Testing eight moments of four fermion modes

The c are fermion operators, and n = c†c. Does any state have these means?
  (a) ⟨n₁⟩ = 0.4, ⟨n₃⟩ = 0.2, ⟨n₄⟩ = 0.4, ⟨n₁n₂⟩ = 0.25, ⟨n₁n₃⟩ = 0.05, ⟨n₂n₃⟩ = 0.2, ⟨n₄c†₁c₂⟩ = 0.3, ⟨n₄c†₁c₃⟩ = 0.2
  (b) ⟨n₁⟩ = 0.28, ⟨n₃⟩ = 0.92, ⟨n₄⟩ = 0.22, ⟨n₁n₂⟩ = 0.08, ⟨n₁n₃⟩ = 0.18, ⟨n₂n₃⟩ = 0.32, ⟨n₄c†₁c₂⟩ = 0.26, ⟨n₄c†₁c₃⟩ = −0.28
  (c) ⟨n₁⟩ = 0.4, ⟨n₃⟩ = 0.2, ⟨n₄⟩ = 0.8, ⟨n₁n₂⟩ = 0.3, ⟨n₁n₃⟩ = 0, ⟨n₂n₃⟩ = 0.1, ⟨n₄c†₁c₂⟩ = 0.2, ⟨n₄c†₁c₃⟩ = 0.4
  (d) ⟨n₁⟩ = 0.4, ⟨n₃⟩ = 0.2, ⟨n₄⟩ = 0.9, ⟨n₁n₂⟩ = 0.1, ⟨n₁n₃⟩ = 0.2, ⟨n₂n₃⟩ = 0.1, ⟨n₄c†₁c₂⟩ = 0.4, ⟨n₄c†₁c₃⟩ = −0.3

(a) For A = x₁·c†₁c₃c₂ + x₂·n₃c₁ + x₃·n₄c₃ with real x, every state has ⟨A†A + AA†⟩ = xᵀMx ≥ 0 (the T2 condition). Here Mᵢⱼ is the real part of ⟨Oᵢ†Oⱼ + OⱼOᵢ†⟩, for the operators O in A. The given means are real, so the adjoint of each operator has the same mean:
  M₁₁ = ⟨n₁⟩ − ⟨n₁n₂⟩ − ⟨n₁n₃⟩ + ⟨n₂n₃⟩; M₁₂ = 0; M₁₃ = −⟨n₄c†₁c₂⟩
  M₂₂ = ⟨n₃⟩; M₂₃ = −⟨n₄c†₁c₃⟩
  M₃₃ = ⟨n₄⟩
With the given numbers, M = [[0.3, 0, −0.3], [0, 0.2, −0.2], [−0.3, −0.2, 0.4]]. No principal 2 × 2 minor is negative. Completing squares,
  10xᵀMx = 3(x₁ − x₃)² + 2(x₂ − x₃)² − x₃².

The squared forms are independent, so a negative coefficient makes xᵀMx negative for some x, and no state has these means. For example, A = n₃c₁ + n₄c₃ + c†₁c₃c₂ demands ⟨n₁⟩ + ⟨n₃⟩ + ⟨n₄⟩ − ⟨n₁n₂⟩ − ⟨n₁n₃⟩ + ⟨n₂n₃⟩ − 2⟨n₄c†₁c₂⟩ − 2⟨n₄c†₁c₃⟩ ≥ 0, but 0.4 + 0.2 + 0.4 − 0.25 − 0.05 + 0.2 − 2·0.3 − 2·0.2 = −0.1.

(b) With the given numbers, M = [[0.34, 0, −0.26], [0, 0.92, 0.28], [−0.26, 0.28, 0.22]]. Completing squares,
  50xᵀMx = (1/17)(17x₁ − 13x₃)² + (2/153)(119x₂ + 9x₃)² − (1252/9)x₂².

No state has these means: A = −n₃c₁ + 2n₄c₃ + c†₁c₃c₂ demands ⟨n₁⟩ + ⟨n₃⟩ + 4⟨n₄⟩ − ⟨n₁n₂⟩ − ⟨n₁n₃⟩ + ⟨n₂n₃⟩ − 4⟨n₄c†₁c₂⟩ + 4⟨n₄c†₁c₃⟩ ≥ 0, but 0.28 + 0.92 + 4·0.22 − 0.08 − 0.18 + 0.32 − 4·0.26 + 4·(−0.28) = −0.02.

(c) With the given numbers, M = [[0.2, 0, −0.2], [0, 0.2, −0.4], [−0.2, −0.4, 0.8]]. Completing squares,
  5xᵀMx = (x₁ − x₃)² + (x₂ − 2x₃)² − x₃².

No state has these means: A = 2n₃c₁ + n₄c₃ + c†₁c₃c₂ demands ⟨n₁⟩ + 4⟨n₃⟩ + ⟨n₄⟩ − ⟨n₁n₂⟩ − ⟨n₁n₃⟩ + ⟨n₂n₃⟩ − 2⟨n₄c†₁c₂⟩ − 4⟨n₄c†₁c₃⟩ ≥ 0, but 0.4 + 4·0.2 + 0.8 − 0.3 + 0.1 − 2·0.2 − 4·0.4 = −0.2.

(d) With the given numbers, M = [[0.2, 0, −0.4], [0, 0.2, 0.3], [−0.4, 0.3, 0.9]]. Completing squares,
  10xᵀMx = 2(x₁ − 2x₃)² + (3x₂ + x₃)² − 7x₂².

No state has these means: A = −n₃c₁ + n₄c₃ + c†₁c₃c₂ demands ⟨n₁⟩ + ⟨n₃⟩ + ⟨n₄⟩ − ⟨n₁n₂⟩ − ⟨n₁n₃⟩ + ⟨n₂n₃⟩ − 2⟨n₄c†₁c₂⟩ + 2⟨n₄c†₁c₃⟩ ≥ 0, but 0.4 + 0.2 + 0.9 − 0.1 − 0.2 + 0.1 − 2·0.4 + 2·(−0.3) = −0.1.